Temple and Schur bounds for Mn₄ as a triangle with a dangling site

All 4 sites are Mn²⁺ (s = 5/2). H = Σ J Sᵢ·Sⱼ over 4 bonds (model values, cm⁻¹):
J = 3 on 3–4
J = 2 on 1–2, 1–3, 2–3
Bound E(S), the lowest energy of total spin S, and find the ground state's spin.

Bounds are rounded outwards (lower ones down, upper ones up), and the squared elements w and the terms of Schur's sum are rounded up. Errors and differences come from the printed numbers.

With S(…) summing spins, H is H₀ = 2 S₁·S₂ + 2 S(1,2,4)·S₃ plus V = S₃·S₄. If S(1,2) and S(1,2,4) have spins a and b, H₀ has Kambe's levels ε = a(a+1) − b(b+1) + S(S+1) − 26.25. Also S₃·S₄ ≥ −(5/2)×(5/2 + 1) = −8.75.

By Weyl, a sector's nth level is at least its nth ε − 8.75; ρ is this bound for n = 2. Its first Kambe state has ⟨H⟩ = η ≥ E, where each bond of V adds J × projection factors × the dot product of the groups it joins. V's squared elements w to other states follow from 6j symbols, and only nonzero ones are listed. Temple gives E ≥ η − Σw/(ρ − η) if η < ρ. The Schur complement gives E ≥ L if L < ρ and Σ w/(ε − 8.75 − L) ≤ η − L.

S = 2, 21 multiplets: (a, b) = (2, 9/2) at ε = −39, (1, 7/2) at −34, (3, 9/2) at −33, (2, 7/2) at −30, …
  η = −39 + 1×(5/9)×(−55/4) = −1679/36, between −46.6389 and −46.6388, and ρ = −42.75.
  To (2, 7/2) at −30: w < 1.544
  Temple: E ≥ −46.6389 − 1.544/3.8888 ≥ −47.036.
  Schur: L = −46.83 works, as 1.544/8.08 ≤ 0.1911 ≤ 0.1911.

S = 1, 15 multiplets: (a, b) = (1, 7/2) at ε = −38, (2, 7/2) at −34, (0, 5/2) at −33, (1, 5/2) at −31, …
  η = −38 + 1×(5/7)×(−45/4) = −1289/28, between −46.0358 and −46.0357, and ρ = −42.75.
  To (1, 5/2) at −31: w < 0.6803
  Temple: E ≥ −46.0358 − 0.6803/3.2857 ≥ −46.243.
  Schur: L = −46.143 works, as 0.6803/6.393 ≤ 0.1065 ≤ 0.1072.

S = 3, 24 multiplets: (a, b) = (3, 11/2) at ε = −38, (2, 9/2) at −33, (4, 11/2) at −30, (1, 7/2) at −28, …
  η = −38 + 1×(5/11)×(−65/4) = −1997/44, between −45.3864 and −45.3863, and ρ = −41.75.
  To (3, 9/2) at −27: w < 2.232
  Temple: E ≥ −45.3864 − 2.232/3.6363 ≥ −46.001.
  Schur: L = −45.613 works, as 2.232/9.863 ≤ 0.2264 ≤ 0.2266.

Diagonalization certifies −46.778002 ≤ E(2) ≤ −46.778001. Errors from that upper end, relative to η − E ≈ −46.6388 + 46.778001 = 0.139201, with Schur and Ritz keeping the lowest Kambe states exactly:
  Weyl: ≥ −47.75 (698%)
  Temple: ≥ −47.036 (185%)
  1 to 3 states: ≥ −46.83 (37%), ≤ −46.6388 (100%)
  5 states: ≥ −46.77898 (0.70%), ≤ −46.7749 (2.2%)
  9 states: ≥ −46.778017 (0.011%), ≤ −46.777948 (0.038%)
Second-order perturbation theory, −46.6388 − 1.544/9 ≈ −46.810, is too low by 23% of η − E.

For other spins Weyl gives E(0) ≥ −43.75 from (0, 5/2), E(4) ≥ −43.75 from (4, 13/2), E(5) ≥ −38.75 from (5, 15/2), and no less for the rest. So S = 2 is lowest, by between −46.143 + 46.778001 = 0.635001 and −46.0357 + 46.778002 = 0.742302 cm⁻¹.